The size of the ground state of a sum of two powers, from energies alone

In the continuum in three dimensions, H = −∇² + V(r) (ħ = 1, mass ½), with V(r) = r − 4/r^(3/2). Without its wavefunction, bound the ground state's kinetic energy ⟨T⟩, ⟨r²⟩, ⟨1/r⟩, the probability P of r < 0.2, and the polarizability α, defined by the second-order shift −½αF² under a potential Fz. Each gap is relative to the middle of its interval.

Bounds are rounded outwards (lower ones down, upper ones up), and the least transition energy Δ is rounded down. Gaps and other percentages come from the printed numbers.

Validated node counts give −76.3336 < E < −76.3335 for the ground state, and put the lowest p level above 0.8013. So every dipole transition costs at least Δ = 77.1348. The Thomas–Reiche–Kuhn sum Σ(Eₙ − E)|⟨n|z|0⟩|² = 1 then gives ⟨r²⟩ ≤ 3/Δ ≤ 0.038893 and ⟨T⟩ ≥ 3Δ/4 ≥ 57.851 (Bertlmann–Martin).

For any f, the ground-state energy E(δ) of H + δf is concave in δ, with slope ⟨f⟩ at 0. So ⟨f⟩ lies between (E(δ) − E)/δ and (E − E(−δ))/δ, which need only lower bounds on E(±δ) and the upper bound on E. A numerical wavefunction was used to choose the size of δ, but any δ gives valid bounds.

For f = T, which changes the mass:
δ | E(δ) above | lower | E(−δ) above | upper | gap
0.1 | −57.30 | 190 | −104.78 | 285 | 40%
0.02 | −71.920 | 220 | −81.115 | 240 | 8.7%
0.004 | −75.4226 | 227.7 | −77.2593 | 231.5 | 1.7%

For f = r², H − δf is unbounded below, which gives no upper bound:
δ | E(δ) above | lower
2000 | −48.8001 | 0.0137
400 | −69.5264 | 0.0170
80 | −74.8490 | 0.01855

For f = 1/r:
δ | E(δ) above | lower | E(−δ) above | upper | gap
2 | −48.91 | 13.7 | −107.69 | 15.7 | 14%
0.4 | −70.5257 | 14.51 | −82.2981 | 14.92 | 2.8%
0.08 | −75.1595 | 14.675 | −77.5141 | 14.758 | 0.56%

For P, f is 1 inside r = 0.2 and 0 outside:
δ | E(δ) above | lower | E(−δ) above | upper | gap
20 | −59.2429 | 0.854 | −94.0220 | 0.885 | 3.6%
4 | −72.8598 | 0.8684 | −79.8310 | 0.8744 | 0.69%
0.8 | −75.6369 | 0.8707 | −77.0313 | 0.8723 | 0.18%

From ⟨T⟩ ≤ 231.5, Heisenberg's inequality gives ⟨r²⟩ ≥ 2.25/⟨T⟩ ≥ 0.0097192, and its Coulomb version gives ⟨1/r⟩ ≤ √⟨T⟩ ≤ 15.216. The first is exact for a Gaussian and the second for an exponential. At the uncertified true values, ⟨T⟩ ≈ 229.58, ⟨r²⟩ ≈ 0.019147 and ⟨1/r⟩ ≈ 14.716, these two inequalities miss by 49% and 3.0%, while the sum rule misses ⟨r²⟩ by 103% and ⟨T⟩ by 75%.

Altogether 0.01855 ≤ ⟨r²⟩ ≤ 0.038893. Since α = 2Σ|⟨n|z|0⟩|²/(Eₙ − E), Cauchy–Schwarz with the sum rule gives α ≥ ⟨r²⟩²/4.5 ≥ 0.00007 (Kirkwood), and replacing each denominator by Δ gives α ≤ 2⟨r²⟩/(3Δ) ≤ 0.00034.

The same steps for other parameters, each with its own small δ:
- V = r − 0.2/r^(3/2) has Δ = 1.1341 and 0.8505 ≤ ⟨T⟩ ≤ 0.8878, so 2.534 ≤ ⟨r²⟩ ≤ 2.646, which miss the uncertified 2.6096 by 2.9% and 1.4%. Concavity gives ⟨r²⟩ ≥ 2.603, so 1.50 ≤ α ≤ 1.56.
- V = r − 1/r^(3/2) has Δ = 2.0096 and 1.507 ≤ ⟨T⟩ ≤ 2.261, so 0.9951 ≤ ⟨r²⟩ ≤ 1.493, which miss the uncertified 1.3158 by 24% and 13%. Concavity gives ⟨r²⟩ ≥ 1.308, so 0.380 ≤ α ≤ 0.496.
- V = r − 15/r^(3/2) has Δ = 14983 and 11237 ≤ ⟨T⟩ ≤ 45720, so 0.00004921 ≤ ⟨r²⟩ ≤ 0.0002003, which miss the uncertified 0.000097025 by 49% and 106%. Concavity gives ⟨r²⟩ ≥ 0.00009501, so 0.00000000200 ≤ α ≤ 0.00000000892.